Glauber dynamics of the Widom–Rowlinson mixture on the honeycomb lattice with a site on every edge

Every site of the honeycomb lattice with a site on every edge (each corner site has 3 neighbours; each edge site has 2 neighbours) has a particle A or B, or none (0). A configuration's weight has a factor 0 per bond that joins A to B, 1/5 per particle on corner sites and 3 per particle on edge sites. At rate 1 each site is redrawn given the rest. Bound the generator's least nonzero decay rate Δ, for all large periodic systems whose sides are multiples of 6 cells.

All bounds and ranges are rounded outwards (lower limits down, upper ones up). The percentage width comes from the printed bounds.

Dobrushin's bound. A one-site difference between two coupled copies heals at rate 1. It spreads to a neighbour no faster than its influence, the total variation by which it changes that neighbour's law. So Δ ≥ 1 − Σ influence. Throughout, outside neighbours are treated as independent, even if shared or adjacent, which only adds cases. A site's law, as one neighbour (the partner) changes, with one row for each value of its odds, up to symmetry:
other neighbours | odds A:0:B without the partner | odds if the partner is A, 0, B | influence
corner site:
AB | 0:1:0 | 0:1:0, 0:1:0, 0:1:0 | 0
00 | 1:5:1 | 1:5:0, 1:5:1, 0:5:1 | 1/6
AA | 1:5:0 | 1:5:0, 1:5:0, 0:1:0 | 1/6
edge site:
0 | 3:1:3 | 3:1:0, 3:1:3, 0:1:3 | 3/4
A | 3:1:0 | 3:1:0, 3:1:0, 0:1:0 | 3/4
Here weighting corner and edge sites 13:5 multiplies each term by the neighbour's weight over the site's, and 1 − max((15/13)·3/4, (26/5)·1/6) gives Δ ≥ 2/15.

Pairs. Minus the generator is a sum H of projectors hₓ = 1 − (conditional average over site x), which commute unless adjacent, so H² ≥ H + Σ{h,h′} over bonds. Also {h,h′} ≥ −c(th + h′/t) for any t > 0, with c the two sites' maximal correlation given the rest. The largest distinct values:
their odds without each other | joint weights | c²
1:5:0, 3:1:3 | [[3,1,0], [15,5,15], [0,0,0]] | 1/14
1:5:0, 0:1:3 | [[0,1,0], [0,5,15], [0,0,0]] | 15²/(1·20·6·15) = 1/8
1:5:1, 3:1:0 | [[3,1,0], [15,5,0], [0,1,0]] | 3/28
So c ≤ 0.3536. Then weighting corner and edge sites 11:9 multiplies each term by the neighbour's weight over the site's, and 1 − max((27/11)·0.3536, (22/9)·0.3536) gives Δ ≥ 0.132.

The coefficient of h may depend on the other sites, which h leaves alone. An exact check shows {h,h′} + ah + a′h′ ≥ 0 with these a, listed by the site's odds without its partner, for partner A, 0, B (a dash where h vanishes):
corner site: 1:5:0 → 0.24, 0.13, –; 1:5:1 → 0.47, 0.24, 0.47; 0:5:1 → –, 0.13, 0.24
edge site: 3:1:0 → −0.09, 1.04, –; 3:1:3 → −0.33, 0.36, −0.33; 0:1:3 → –, 1.04, −0.09
Over its bonds, a site's a add up, in some of the tightest cases, to 3·0.24 = 0.72 amid AAA (corner); 2·0.13 + 0.47 = 0.73 amid A00 (corner); 3·0.24 = 0.72 amid 000 (corner); 0.47 + 2·0.13 = 0.73 amid 00B (corner); 3·0.24 = 0.72 amid BBB (corner); 1.04 − 0.33 = 0.71 amid A0 (edge); 2·0.36 = 0.72 amid 00 (edge). The largest possible sum is 0.73, so Δ ≥ 0.27.

Clusters. A semidefinite program shares the products in H² among the bonds and the connected sets of k sites, so that each set's Σb{h,h′} + Σah is ≥ 0 for every boundary. Then Δ ≥ 1 − Σa, summed over the sets that contain a site.
k | shapes | boundary cases | Δ ≥ (each a constant) | Δ ≥ (each a depends on the neighbours) | unknowns in the latter | seconds
2 | 1 | 12 | 0.1339 | 0.299 | 14 | 0.02
3 | 2 | 40 | 0.339 | 0.440 | 48 | 0.1
4 | 2 | 58 | 0.474 | 0.475 | 72 | 0.7
Without the positive products of non-neighbours, k = 4 gives 0.364.

Upper bound. Δ ≤ ⟨H²⟩/⟨H⟩ for any test function. Take Σεₓuₓ, with u = 1, 0, −1 on A, 0, B and ε of one sign, of size 4:1 on corner and edge sites. With dₓ = hₓuₓ, the ratio is 1 + 2Σ_bonds Re(ε*ε′)⟨dd′⟩/Σ_sites |ε|²⟨d²⟩. Each average lies between its extremes over all boundary conditions of a surrounding patch:
patch | ⟨d²⟩ corner | ⟨d²⟩ edge | ⟨dd′⟩ | Δ ≤
5 sites (0.01 s) | 0.0456 to 0.0964 | 0.671 to 0.821 | −0.0681 to −0.0292 | 0.748
10 sites (0.04 s) | 0.0584 to 0.0605 | 0.759 to 0.767 | −0.0426 to −0.0408 | 0.538
12 sites (0.3 s) | 0.0587 to 0.0604 | 0.764 to 0.767 | −0.0424 to −0.0411 | 0.535
Per cell, the last is 1 + (−48·0.0411)/(32·0.0604 + 3·0.767). So 0.475 ≤ Δ ≤ 0.535, a width of 11% of the upper bound.